Closed walks for free fermions on an infinite decorated chain of four sites per cell

Each site has one fermion mode, and the number of particles is free. H is the sum of h over all shifts of the site numbers by multiples of 4. Enclose the ground-state energy per cell, e₀, for
  (a) h = (−c₁†c₃ − 2c₁†c₄ − c₂†c₃ − c₂†c₅ − 2c₃†c₄ − 2c₄†c₆ − c₄†c₇ + h.c.)
  (b) h = (c₁†c₃ + c₁†c₄ − 2c₂†c₃ − c₂†c₅ − 2c₃†c₄ − c₄†c₆ + c₄†c₇ + h.c.) + 2c₁†c₁ + c₄†c₄
  (c) h = (−c₁†c₃ − c₁†c₄ − c₂†c₃ − c₂†c₅ − c₃†c₄ − c₄†c₆ − 2c₄†c₇ + h.c.)

Bounds, including intermediate ones, are rounded outwards (lower ones down, upper ones up). Percentages come from the rounded numbers as printed.

(a) Let T be the one-particle matrix, with traces per cell. Filling its negative levels gives e₀ = (tr T − S)/2, with S = tr |T|. S is bounded through the traces of powers of T, which are sums over closed walks. Here tr T = 0. Applied to each site's unit vector, T, T² and T³ give the nonzero amplitudes (with × marking repeats)
  site 1: {−2, −1 ×2}, {1 ×3, 2 ×3, 4 ×2, 6}, {−30, −12, −11, −8 ×2, −6 ×3, −4 ×5, −3 ×2, −1}
  site 2: {−2, −1 ×2}, {1 ×3, 2 ×3, 4 ×2, 6}, {−30, −12, −11, −7, −6 ×4, −5 ×2, −4 ×4, −2 ×2}
  site 3: {−2, −1 ×3}, {1 ×2, 2 ×6, 4 ×2, 7}, {−32, −19, −12 ×3, −7 ×2, −6 ×4, −4 ×3, −2}
  site 4: {−2 ×3, −1}, {1 ×2, 2 ×8, 13}, {−32, −30 ×2, −19, −12, −8, −7, −6 ×3, −4 ×5, −2, −1}
Their squared norms add up to tr T² = 6 + 6 + 7 + 13 = 32, tr T⁴ = 83 + 83 + 107 + 203 = 476 and tr T⁶ = 1500 + 1480 + 2111 + 3635 = 8726. By Hölder's inequality, √((tr T²)³/tr T⁴) ≤ S ≤ √(n tr T²) for n sites. That is √(32³/476) ≤ S ≤ √(4·32), or 8.2970 ≤ S ≤ 11.3138.

By the rows' sums of absolute values, every level has a size x between 0 and 7. Sum over the levels a polynomial that is nonnegative there, and whose only odd power is x:
  (2x − 5)²(7 − x)(x + 12) = −4x⁴ + 411x² − 1805x + 2100, so S ≤ (−4·476 + 411·32 + 2100·4)/1805 ≤ 10.8854
  (x² − 6x + 7)²(x² + 12x + 43) = x⁶ − 51x⁴ + 1191x² − 3024x + 2107, so S ≤ (8726 − 51·476 + 1191·32 + 2107·4)/3024 = 5165/504 ≤ 10.2481
Finally, e₀ = −S/2.

Hence −5.1241 ≤ e₀ ≤ −4.1485, a gap of 24% of the upper bound's depth below the spectrum's mean (at 0). A grid of wavevectors gives −4.931 (uncertified).

(b) Here tr T = 3. Applied to each site's unit vector, T, T² and T³ give the nonzero amplitudes
  site 1: {−1, 1 ×2, 2}, {−2 ×2, −1, 1 ×4, 2, 7}, {−12, −3, −2 ×2, −1 ×2, 1 ×2, 3 ×4, 5, 10 ×2, 17}
  site 2: {−2, −1 ×2}, {−3, −2 ×2, −1 ×4, 2, 4, 6}, {−25, −15, −12, −3, −2 ×2, −1 ×3, 1 ×2, 2, 3, 4, 5, 7}
  site 3: {−2 ×2, 1 ×2}, {−2 ×2, −1 ×3, 1, 2 ×2, 3, 10}, {−25 ×2, −3 ×2, −2, −1 ×2, 3 ×2, 4, 5, 6, 7, 10, 19}
  site 4: {−2, −1, 1 ×3}, {−3, −2 ×2, −1 ×2, 1 ×3, 3, 4, 8}, {−25, −15, −7 ×2, −2, −1 ×3, 1 ×2, 2, 3, 5, 6, 10, 17, 19}
So tr T² = 7 + 6 + 10 + 8 = 31, tr T⁴ = 66 + 77 + 129 + 111 = 383 and tr T⁶ = 715 + 1119 + 1879 + 1781 = 5494. By Hölder's inequality, √(31³/383) ≤ S ≤ √(4·31), or 8.8194 ≤ S ≤ 11.1356.

Now x ≤ 6:
  (2x − 5)²(6 − x)(x + 11) = −4x⁴ + 339x² − 1445x + 1650, so S ≤ (−4·383 + 339·31 + 1650·4)/1445 ≤ 10.7800
  (x² − 6x + 8)²(x² + 12x + 44) = x⁶ − 48x⁴ + 1200x² − 3456x + 2816, so S ≤ (5494 − 48·383 + 1200·31 + 2816·4)/3456 = 5929/576 ≤ 10.2935
Finally, e₀ = (3 − S)/2.

Hence −3.6468 ≤ e₀ ≤ −2.9097, a gap of 17% of the upper bound's depth below the spectrum's mean (at 3/2). A grid of wavevectors gives −3.355.

(c) Here tr T = 0. Applied to each site's unit vector, T, T² and T³ give the nonzero amplitudes
  site 1: {−1 ×3}, {1 ×6, 2 ×2, 3}, {−9 ×2, −5, −4 ×2, −3 ×5, −2 ×3, −1 ×3}
  site 2: {−1 ×3}, {1 ×6, 2 ×2, 3}, {−9 ×2, −5 ×2, −4, −3 ×4, −2 ×4, −1 ×3}
  site 3: {−2, −1 ×3}, {1 ×6, 2 ×4, 7}, {−20, −13, −9 ×2, −6, −5, −4 ×3, −3 ×4, −2, −1}
  site 4: {−2, −1 ×3}, {1 ×6, 2 ×4, 7}, {−20, −13, −9 ×2, −6, −5 ×2, −4, −3 ×3, −2 ×3, −1 ×3}
So tr T² = 3 + 3 + 7 + 7 = 20, tr T⁴ = 23 + 23 + 71 + 71 = 188 and tr T⁶ = 279 + 283 + 881 + 875 = 2318. By Hölder's inequality, √(20³/188) ≤ S ≤ √(4·20), or 6.5232 ≤ S ≤ 8.9443.

Now x ≤ 5:
  (x − 2)²(5 − x)(x + 9) = −x⁴ + 57x² − 196x + 180, so S ≤ (−188 + 57·20 + 180·4)/196 = 418/49 ≤ 8.5307
  (x² − 5x + 5)²(x² + 10x + 30) = x⁶ − 35x⁴ + 575x² − 1250x + 750, so S ≤ (2318 − 35·188 + 575·20 + 750·4)/1250 = 8.1904
  x(x − 3)²(5 − x)(11x² + 121x + 384) = −11x⁶ + 518x⁴ − 9531x² + 17280x, so S ≥ (11·2318 − 518·188 + 9531·20)/17280 ≥ 6.8711
Finally, e₀ = −S/2.

Hence −4.0952 ≤ e₀ ≤ −3.4355, a gap of 19% of the upper bound's depth below the spectrum's mean (at 0). A grid of wavevectors gives −3.938.